Three charges: a lower bound from the local energy, built term by term

Particles 1, 2 and 3 move with masses 1, 1 and 0.2 and charges −1, −1 and 4, and their centre of mass is at rest. The distances of 1 and 2 from 3 are a and b, and from each other u. Throughout, ∇² stands for Σ∇ᵢ²/mᵢ and ∇f·∇g for Σ∇ᵢf·∇ᵢg/mᵢ, summed over the moving particles. E is the ground-state energy. In units with ħ = 1, in which the Coulomb energy of unit charges at unit distance is 1,
  H = −∇²/2 + V, with V = −4/a − 4/b + 1/u.
A large variational calculation gives E ≈ −2.63085 (computed), and the continuum starts at −4/3. The task is to prove a lower bound without a basis set.

Use Hylleraas's coordinates s = a + b, t = a − b and u. Let p = ab, and let c = (a² + b² − u²)/(2ab) be the cosine of the angle at 3. So V = 1/u − 4s/p, and the configurations are |t| ≤ u ≤ s. The lowest state is unique and has no nodes, so it is a function of s, t and u that is even in t. With Δ = ∇²,
  |∇s|² = 12 + 10c, |∇t|² = 12 − 10c, |∇u|² = 2, ∇s·∇t = 0, ∇s·∇u = s(1 − c)/u, ∇t·∇u = t(1 + c)/u, Δs = 12s/p, Δt = −12t/p, Δu = 4/u.

The local energy of φ = exp(−S) is
  W = Hφ/φ = V + ΔS/2 − |∇S|²/2.
For any state ψ of this form, integration by parts gives ⟨ψ|H − W|ψ⟩ = ∫|∇ψ − ψ∇φ/φ|²/2 ≥ 0, so E ≥ inf W (Barta's inequality). Here S must be finite inside the region. It may have cusps, but no kink across a surface, which would add a delta function to W. W is concave in the coefficients of S, so optimizing them is a convex problem with one constraint for each configuration, and only a few constraints are active. Adding a multiple of f to S changes W at the rate Δf/2 − ∇S·∇f. It can raise the best bound by at most its coefficient times the sum of these rates, weighted by the active constraints' Lagrange multipliers. Limits are for ε → 0⁺. Where W diverges, the constraint is that its leading coefficient is not negative, and the rates are those of that coefficient. The rates use the printed coefficients. Multipliers and optimized values are only computed. The multipliers add up to 1, apart from those where W diverges, and negligible ones are left out. “Proved” means that W ≥ the bound, with its denominators cleared, was verified rigorously for all configurations by Bernstein subdivision. Proved bounds are rounded down, and the gaps and their percentages come from the bounds and E as printed.

Start with S = αs + βu, for which
  W = (2β + 1)/u − 6α² − β² − αβs(1 − c)/u + 2(3α − 2)s/p − 5α²c.
With β = 0 and α = 0.67, E ≥ −5 is proved, which leaves a gap of 2.4 to the computed E.
At the optimum, the active constraints are:
  (1) s = 2/ε, t = 1/ε, u = 1/ε (both far away, in line on the same side of 3): W → −11α² − β², multiplier 1
  (2) s = 2 + ε, t = 2, u = 2 (particle 2 at 3, in line on the same side of 3): εW → 12α − 8, multiplier 1.2

Each new term comes from a scan of simple ones, with constants sized from the variational wave function. Every candidate in turn is added, with all the coefficients roughly optimized, and one is picked by how much of the gap it closes, with a penalty for a long Δf. The other candidates shown are sampled afterwards, favouring those that gain, but leaving out any that beat it or nearly tie. Pairs of the candidates shown are tried too, though some may be skipped. A pair is kept only if it looks clearly better than those tried that include the term picked and have no tiny coefficient. The search also tries dropping a term that it added earlier, or changing any constant in it. These tries are reported only when they are adopted.

Round 1. About 90 candidates are tried for a term γf, including these:
  f = t²u/(10 + s)³, Δf = 4t²(2 + c)/(u(10 + s)³) + 4u(6 − 5c)/(10 + s)³ − 24t²u/(p(10 + s)³) + 6st²(c − 1)/(u(10 + s)⁴) − 36st²u/(p(10 + s)⁴) + 24t²u(6 + 5c)/(10 + s)⁵.
  f = ln(5 + a) + ln(5 + b), Δf = 12/(a(5 + a)) − 6/(5 + a)² + 12/(b(5 + b)) − 6/(5 + b)².
  f = t²/(s + u), Δf = 4(6 − 5c)/(s + u) − 24t²/(p(s + u)) − 4t²(2 + c)/(u(s + u)²) − 12st²/(p(s + u)²) + 4st²(1 − c)/(u(s + u)³) + 4t²(7 + 5c)/(s + u)³.
  f = t²u/(5 + s)³, Δf = 4t²(2 + c)/(u(5 + s)³) + 4u(6 − 5c)/(5 + s)³ − 24t²u/(p(5 + s)³) + 6st²(c − 1)/(u(5 + s)⁴) − 36st²u/(p(5 + s)⁴) + 24t²u(6 + 5c)/(5 + s)⁵.
  f = t²u/s², Δf = 4t²(1 + 2c)/(s²u) + 4u(6 − 5c)/s² + 12t²u(6 + 5c)/s⁴ − 48t²u/(s²p).
With all the coefficients optimized again:
  f | rates at (1), (2) | weighted sum | best γ | bound
  t²u/(10 + s)³ | 0, −0.069 | −0.083 | no gain (meaning under about 1% of what is left to gain)
  ln(5 + a) + ln(5 + b) | 0, 2.4 | 2.9 | 5.5 | −3.72
  t²/(s + u) | 1.6, −15 | −16 | −0.043 | −4.40
  t²u/(5 + s)³ | 0, −0.40 | −0.48 | no gain
  t²u/s² | 3.7, −48 | −54 | −0.014 | −4.66
Keep ln(5 + a) + ln(5 + b), so that S = αs + βu + γ(ln(5 + a) + ln(5 + b)).
With γ = 5, β = 0.7 and α = −0.2, E ≥ −3.75 is proved, which leaves a gap of 1.1.
At the optimum, the active constraints are:
  (1) s = 3, t = 1.76, u = 1.76 (in line on the same side of 3): multiplier 0.97
  (2) s = 1/ε + 1.5, t = 1/ε, u = 1/ε + 1.5 (particle 1 far away, in line on opposite sides of 3): W → −α² − 2αβ − 4αγ/23 − β² − 4βγ/23 − 48γ²/529 + 8α + 688γ/529 − 16/3, multiplier 0.03
Constraint (1) lies on u = t, where
  W = (2β + 1)/t + 24γ/((10 + s − t)(s − t)) − 12γ/(10 + s − t)² + 12γ/((5 + 0.5s + 0.5t)(s + t)) − 3γ/(5 + 0.5s + 0.5t)² + 8(3α − 2)s/(s² − t²) − (β − γ/(10 + s − t) + 0.5γ/(5 + 0.5s + 0.5t))² − 11(α + γ/(10 + s − t) + 0.5γ/(5 + 0.5s + 0.5t))².

Round 2. About 90 candidates are tried for a term δf, including these:
  f = t²/(s + u).
  f = u/(5 + s)², Δf = 4/(u(5 + s)²) + 4s(c − 1)/(u(5 + s)³) − 24su/(p(5 + s)³) + 12u(6 + 5c)/(5 + s)⁴.
  f = t²u/s².
  f = st²/(s² + t²), Δf = 4s(s⁶ − 39s⁴t² + 10s⁴u² − 25s²t⁴ − 40s²t²u² + 15t⁶ + 30t⁴u²)/((s² + t²)³(s² − t²)).
  f = u³/(1 + s)², Δf = 24u/(1 + s)² + 12su(c − 1)/(1 + s)³ − 24su³/(p(1 + s)³) + 12u³(6 + 5c)/(1 + s)⁴.
With all the coefficients optimized again:
  f | rates at (1), (2) | weighted sum | best δ | bound
  t²/(s + u) | −5.3, 0.5 | −5.1 | −0.13 | −3.23
  u/(5 + s)² | 0.032, 0 | 0.031 | 21 | −3.20
  t²u/s² | 0.11, −11 | −0.22 | no gain
  st²/(s² + t²) | −5.4, 0.78 | −5.2 | −0.097 | −3.34
  u³/(1 + s)² | 2.1, −18 | 1.5 | 0.044 | −3.67
Keep u/(5 + s)², so that S = αs + βu + γ(ln(5 + a) + ln(5 + b)) + δu/(5 + s)².
With δ = 20, γ = 5, β = 0.3 and α = −0.08, E ≥ −3.23 is proved, which leaves a gap of 0.60.
At the optimum, the active constraints are:
  (1) s = 3.35, t = 1.53, u = 1.61 (19° apart as seen from 3): multiplier 0.85
  (2) s = 2.5, t = 1.8, u = 2.5 (in line on opposite sides of 3): multiplier 0.15

Round 3. About 90 candidates are tried for a term ηf, including these:
  f = ln(20 + a²) + ln(20 + b²), Δf = 36/(20 + a²) − 24a²/(20 + a²)² + 36/(20 + b²) − 24b²/(20 + b²)².
  f = t²/(5 + s), Δf = 4(6 − 5c)/(5 + s) − 24t²/(p(5 + s)) − 12st²/(p(5 + s)²) + 4t²(6 + 5c)/(5 + s)³.
  f = t²/(1 + u), Δf = 4(6 − 5c)/(1 + u) − 24t²/(p(1 + u)) − 4t²(2 + c)/(u(1 + u)²) + 4t²/(1 + u)³.
  f = t²/(10 + s)³, Δf = 4(6 − 5c)/(10 + s)³ − 24t²/(p(10 + s)³) − 36st²/(p(10 + s)⁴) + 24t²(6 + 5c)/(10 + s)⁵.
  f = st²/(20 + s² + t²), Δf = 4s(6 − 5c)/(20 + s² + t²) − 12st²/(p(20 + s² + t²)) + 8st²(5c − 24)/(20 + s² + t²)² − 24s³t²/(p(20 + s² + t²)²) + 24st⁴/(p(20 + s² + t²)²) + 16s³t²(6 + 5c)/(20 + s² + t²)³ + 16st⁴(6 − 5c)/(20 + s² + t²)³.
With all the coefficients optimized again:
  f | rates at (1), (2) | weighted sum | best η | bound
  ln(20 + a²) + ln(20 + b²) | −0.302, 1.47 | −0.036 | −0.74 | −3.19
  t²/(5 + s) | −1.3, −3.7 | −1.7 | −0.17 | −3.01
  t²/(1 + u) | −5.5, −5.3 | −5.5 | −0.076 | −2.99
  t²/(10 + s)³ | −0.0039, −0.017 | −0.0059 | −45 | −3.09
  st²/(20 + s² + t²) | −1.6, −1.2 | −1.5 | −0.13 | −3.12
Keep t²/(1 + u), so that S = αs + βu + γ(ln(5 + a) + ln(5 + b)) + δu/(5 + s)² + ηt²/(1 + u).
With η = −0.08, δ = 9, γ = 1.5, β = 0.2 and α = 0.373, E ≥ −3 is proved, which leaves a gap of 0.37.
At the optimum, the active constraints are:
  (1) s = 3.36, t = 0.04, u = 1.56 (55° apart as seen from 3): multiplier 0.98
  (2) s = 1.16, t = 1.07, u = 1.16 (in line on opposite sides of 3): multiplier 0.02

Round 4. About 80 candidates are tried for a term ζf, including these:
  f = ln(20 + u²), Δf = 12/(20 + u²) − 8u²/(20 + u²)².
  f = u²/(5 + s), Δf = 12/(5 + s) + 4s(c − 1)/(5 + s)² − 12su²/(p(5 + s)²) + 4u²(6 + 5c)/(5 + s)³.
  f = st²/(20 + s² + t²).
Two more from the sample are left out, because their weighted sums of rates are unreliable.
With all the coefficients optimized again:
  f | rates at (1), (2) | weighted sum | best ζ | bound
  ln(20 + u²) | 0.086, 0.049 | 0.085 | 3.9 | −2.77
  u²/(5 + s) | 0.41, −4.7 | 0.31 | 0.16 | −2.95
  st²/(20 + s² + t²) | 0.68, −6.2 | 0.54 | 0.055 | −2.97
Keep ln(20 + u²), so that S = αs + βu + γ(ln(5 + a) + ln(5 + b)) + δu/(5 + s)² + ηt²/(1 + u) + ζ ln(20 + u²).
With ζ = 4, η = −0.07, δ = 12, γ = 2.3, β = −0.42 and α = 0.263, E ≥ −2.775 is proved, which leaves a gap of 0.14.
At the optimum, the active constraints are:
  (1) s = 6.02, t = 2.68, u = 3.56 (52° apart as seen from 3): multiplier 0.46
  (2) s = 2.4, t = 0, u = 1.03 (51° apart as seen from 3): multiplier 0.44
  (3) s = 2.13, t = 1.54, u = 2.13 (in line on opposite sides of 3): multiplier 0.1

Round 5. About 80 candidates are tried for a term κf, including these:
  f = st²/(50 + s² + t²), Δf = 4s(6 − 5c)/(50 + s² + t²) − 12st²/(p(50 + s² + t²)) + 8st²(5c − 24)/(50 + s² + t²)² − 24s³t²/(p(50 + s² + t²)²) + 24st⁴/(p(50 + s² + t²)²) + 16s³t²(6 + 5c)/(50 + s² + t²)³ + 16st⁴(6 − 5c)/(50 + s² + t²)³.
  f = 1/(2 + s + u), Δf = −4/(u(2 + s + u)²) − 12s/(p(2 + s + u)²) + 4(7 + 5c)/(2 + s + u)³ + 4s(1 − c)/(u(2 + s + u)³).
  f = ln(2 + u²), Δf = 12/(2 + u²) − 8u²/(2 + u²)².
  f = ln(5 + u²), Δf = 12/(5 + u²) − 8u²/(5 + u²)².
  f = t²u/s².
  f = u³/(1 + s)³, Δf = 24u/(1 + s)³ + 18su(c − 1)/(1 + s)⁴ − 36su³/(p(1 + s)⁴) + 24u³(6 + 5c)/(1 + s)⁵.
With all the coefficients optimized again:
  f | rates at (1), (2), (3) | weighted sum | best κ | bound
  st²/(50 + s² + t²) | −0.66, 0.24, −0.20 | −0.22 | −0.052 | −2.764
  1/(2 + s + u) | 0.052, 0.12, −0.49 | 0.028 | 0.30 | −2.763
  ln(2 + u²) | −0.46, 0.92, −0.86 | 0.11 | 0.13 | −2.760
  ln(5 + u²) | −0.35, 0.58, −0.49 | 0.045 | 0.35 | −2.761
  t²u/s² | 1.5, 1.0, −33 | −2.2 | −0.0046 | −2.764
  u³/(1 + s)³ | 0.48, 0.46, −7.1 | −0.29 | −0.10 | −2.742
Keep u³/(1 + s)³, so that S = αs + βu + γ(ln(5 + a) + ln(5 + b)) + δu/(5 + s)² + ηt²/(1 + u) + ζ ln(20 + u²) + κu³/(1 + s)³.
With κ = −0.1, ζ = 4.2, η = −0.065, δ = 16, γ = 2.5, β = −0.5 and α = 0.25, E ≥ −2.747 is proved, which leaves a gap of 0.12.
At the optimum, the active constraints are:
  (1) s = 6.12, t = 2.92, u = 3.68 (49° apart as seen from 3): multiplier 0.45
  (2) s = 2.69, t = 0, u = 1.03 (45° apart as seen from 3): multiplier 0.33
  (3) s = 2.02, t = 1.08, u = 1.78 (112° apart as seen from 3): multiplier 0.22
  (4) s = 1/ε + ε, t = 0, u = ε (particles 1 and 2 together, both far away): εW → 2β + 1, multiplier 0.026

Round 6. About 50 candidates are tried for a term νf, including these:
  f = u²/(5 + s).
  f = ln(1 + u), Δf = 4/(u(1 + u)) − 2/(1 + u)².
  f = ln(5 + u²).
  f = ln(0.5 + a) + ln(0.5 + b), Δf = 12/(a(0.5 + a)) − 6/(0.5 + a)² + 12/(b(0.5 + b)) − 6/(0.5 + b)².
  f = u/(1 + s)², Δf = 4/(u(1 + s)²) + 4s(c − 1)/(u(1 + s)³) − 24su/(p(1 + s)³) + 12u(6 + 5c)/(1 + s)⁴.
  f = u³/(1 + s)².
With all the coefficients optimized again:
  f | rates at (1), (2), (3), (4) | weighted sum | best ν | bound
  u²/(5 + s) | 0.35, 0.63, −0.78, 0 | 0.19 | 0.20 | −2.719
  ln(1 + u) | −0.192, 0.325, −0.328, 2 | 0.00069 | no gain
  ln(5 + u²) | −0.32, 0.61, −0.19, 0 | 0.016 | no gain
  ln(0.5 + a) + ln(0.5 + b) | −1.9, −2.9, 7.0, 0 | −0.27 | −0.015 | −2.740
  u/(1 + s)² | 0.151, 0.460, −1.14, 0 | −0.031 | no gain
  u³/(1 + s)² | 2.0, 1.1, −3.6, 0 | 0.47 | 0.057 | −2.729
Keep u²/(5 + s), so that S = αs + βu + γ(ln(5 + a) + ln(5 + b)) + δu/(5 + s)² + ηt²/(1 + u) + ζ ln(20 + u²) + κu³/(1 + s)³ + νu²/(5 + s).
With ν = 0.2, κ = −0.15, ζ = 3.6, η = −0.07, δ = 14.5, γ = 2, β = −0.463 and α = 0.3286, E ≥ −2.723 is proved, which leaves a gap of 0.092.
At the optimum, the active constraints are:
  (1) s = 6.8, t = 2.31, u = 3.46 (48° apart as seen from 3): multiplier 0.31
  (2) s = 3.12, t = 0, u = 1.03 (39° apart as seen from 3): multiplier 0.29
  (3) s = 3.33, t = 2.32, u = 2.95 (99° apart as seen from 3): multiplier 0.23
  (4) s = 1.75, t = 0, u = 1.11 (79° apart as seen from 3): multiplier 0.17
  (5) s = 1/ε + ε, t = 1/ε, u = 1/ε (particle 2 at 3, particle 1 far away, in line on the same side of 3): εW → 12α + 2.4γ − 24η − 12ν − 8, multiplier 0.00039

Round 7. About 45 candidates are tried for a term τf, including these:
  f = t²/(5 + s).
  f = t²/(2 + u), Δf = 4(6 − 5c)/(2 + u) − 24t²/(p(2 + u)) − 4t²(2 + c)/(u(2 + u)²) + 4t²/(2 + u)³.
  f = t², Δf = 24 − 24t²/p − 20c. It makes ε²W → −4τ² at s = 2/ε, t = 1/ε, u = 1/ε, so τ = 0.
  f = u²/(1 + s)³, Δf = 12/(1 + s)³ + 12s(c − 1)/(1 + s)⁴ − 36su²/(p(1 + s)⁴) + 24u²(6 + 5c)/(1 + s)⁵.
  f = su, Δf = 2s(3 − c)/u + 12su/p. It makes ε²W → −τ² at s = 1/ε + 2, t = 0, u = 2, so τ = 0.
With all the coefficients optimized again:
  f | rates at (1), (2), (3), (4), (5) | weighted sum | best τ | bound
  t²/(5 + s) | 0.17, 0.51, −3.5, 1.5, −36 | −0.36 | −0.091 | −2.702
  t²/(2 + u) | −0.21, 1.4, −4.8, 3.2, −24 | −0.23 | −0.13 | −2.708
  u²/(1 + s)³ | 0.092, 0.20, −0.36, 0.31, 0 | 0.056 | 0.085 | −2.716
Keep t²/(5 + s), so that S = αs + βu + γ(ln(5 + a) + ln(5 + b)) + δu/(5 + s)² + ηt²/(1 + u) + ζ ln(20 + u²) + κu³/(1 + s)³ + νu²/(5 + s) + τt²/(5 + s).
With τ = −0.09, ν = 0.3, κ = −0.13, ζ = 3.3, η = −0.04, δ = 13, γ = 1.85, β = −0.447 and α = 0.346, E ≥ −2.705 is proved, which leaves a gap of 0.074.

In all, S = 0.346s − 0.447u + 1.85(ln(5 + a) + ln(5 + b)) + 13u/(5 + s)² − 0.04t²/(1 + u) + 3.3 ln(20 + u²) − 0.13u³/(1 + s)³ + 0.3u²/(5 + s) − 0.09t²/(5 + s)
gives E ≥ −2.705. The gap is 3.1% of the first one, and 5.7% of the binding energy. Optimized, all the terms give −2.702, and leaving out one that was added earlier would give:
  without ln(5 + a) + ln(5 + b): −4.9
  without u/(5 + s)²: −2.86
  without t²/(1 + u): −2.742
  without ln(20 + u²): −2.88
  without u³/(1 + s)³: −2.730
  without u²/(5 + s): −2.742